A particle in a wavy disc with the harmonics 2, 3 and 4

A hard wall follows (0.8ρ cos t, ρ sin t), with ρ = 1 − 0.15 cos 2t + 0.1 cos 3t − 0.05 cos 4t. Bound the lowest eigenvalue λ of the continuum −∇² inside.

Bounds, including those on the sums u and v, are rounded outwards (lower ones down, upper ones up). Percentages come from the printed bounds.

The area is 0.814π, so Faber–Krahn gives λ ≥ 7.104. In polar coordinates, these two sums solve −∇²ψ = k²ψ exactly, for k = 2.78 and 3.01:

u = J₀(2.78r) + 0.06 J₁(2.78r) cos θ − 0.81 J₂(2.78r) cos 2θ + 0.55 J₃(2.78r) cos 3θ − 0.77 J₄(2.78r) cos 4θ
v = J₀(3.01r) + 0.26 J₁(3.01r) cos θ − 0.81 J₂(3.01r) cos 2θ + 0.34 J₃(3.01r) cos 3θ − 0.47 J₄(3.01r) cos 4θ

Along the part of the wall that symmetry doesn't repeat, with each term rounded to three decimals and left out if that gives zero:

t | r, θ | u on the wall | v on the wall
0° | 0.720, 0.0° | 0.223 + 0.035 − 0.286 + 0.071 − 0.026 = 0.017 | 0.129 + 0.146 − 0.315 + 0.053 − 0.021 = −0.008
15° | 0.746, 18.5° | 0.181 + 0.032 − 0.239 + 0.044 − 0.008 = 0.010 | 0.085 + 0.135 − 0.261 + 0.033 − 0.007 = −0.015
30° | 0.812, 35.8° | 0.079 + 0.027 − 0.104 − 0.028 + 0.032 = 0.006 | −0.020 + 0.108 − 0.112 − 0.021 + 0.026 = −0.019
45° | 0.887, 51.3° | −0.031 + 0.019 + 0.078 − 0.104 + 0.049 = 0.011 | −0.129 + 0.073 + 0.083 − 0.076 + 0.039 = −0.010
60° | 0.954, 65.2° | −0.121 + 0.011 + 0.244 − 0.130 + 0.011 = 0.015 | −0.213 + 0.042 + 0.253 − 0.094 + 0.009 = −0.003
75° | 1.022, 77.9° | −0.201 + 0.005 + 0.355 − 0.091 − 0.057 = 0.011 | −0.284 + 0.017 + 0.359 − 0.065 − 0.044 = −0.017
90° | 1.100, 90.0° | −0.279 + 0.394 − 0.108 = 0.007 | −0.347 + 0.387 − 0.083 = −0.043
105° | 1.161, 102.1° | −0.327 − 0.003 + 0.356 + 0.113 − 0.084 = 0.055 | −0.380 − 0.008 + 0.339 + 0.078 − 0.064 = −0.035
120° | 1.145, 114.8° | −0.316 − 0.007 + 0.254 + 0.180 + 0.019 = 0.130 | −0.372 − 0.017 + 0.244 + 0.124 + 0.015 = −0.006
135° | 1.015, 128.7° | −0.194 − 0.015 + 0.085 + 0.137 + 0.076 = 0.089 | −0.278 − 0.052 + 0.087 + 0.097 + 0.059 = −0.087
150° | 0.812, 144.2° | 0.079 − 0.027 − 0.104 + 0.028 + 0.032 = 0.008 | −0.020 − 0.108 − 0.112 + 0.021 + 0.026 = −0.193
165° | 0.631, 161.5° | 0.366 − 0.033 − 0.191 − 0.029 − 0.004 = 0.109 | 0.282 − 0.143 − 0.213 − 0.022 − 0.004 = −0.100
180° | 0.560, 180.0° | 0.480 − 0.034 − 0.199 − 0.037 − 0.010 = 0.200 | 0.406 − 0.150 − 0.225 − 0.028 − 0.009 = −0.006

A fine grid with a bound on the second derivative proves u ≥ 0.0052 and v ≤ −0.0030 on the whole wall. As v(0) = 1, a nodal domain of v lies inside, so λ ≤ 3.01² = 9.0601. If u were negative somewhere inside, that nodal domain would have the level 2.78², and so by Faber–Krahn an area of at least 0.7483π. For r ≤ 0.3, |Jₘ(x)| ≤ (x/2)ᵐ/m! gives u ≥ J₀(0.834) − 0.104 > 0. The remaining area 0.724π is too small. So u is positive, and by Barta λ ≥ 2.78² = 7.7284. Linear programs for the coefficients, which must leave a margin for the gaps in the grid, give:

highest order | lower | upper | gap/upper | time
0 | 4.24 | none found | – | 0.2 s
1 | 4.7 | 14.0 | 66% | 0.4 s
2 | 6.62 | 9.71 | 32% | 0.4 s
4 | 7.81 | 8.98 | 13% | 0.6 s
7 | 8.04 | 8.71 | 7.7% | 0.8 s
11 | 8.19 | 8.54 | 4.1% | 1.2 s
17 | 8.27 | 8.46 | 2.2% | 1.7 s

The best lower bound, 8.27, beats Faber–Krahn by 16%.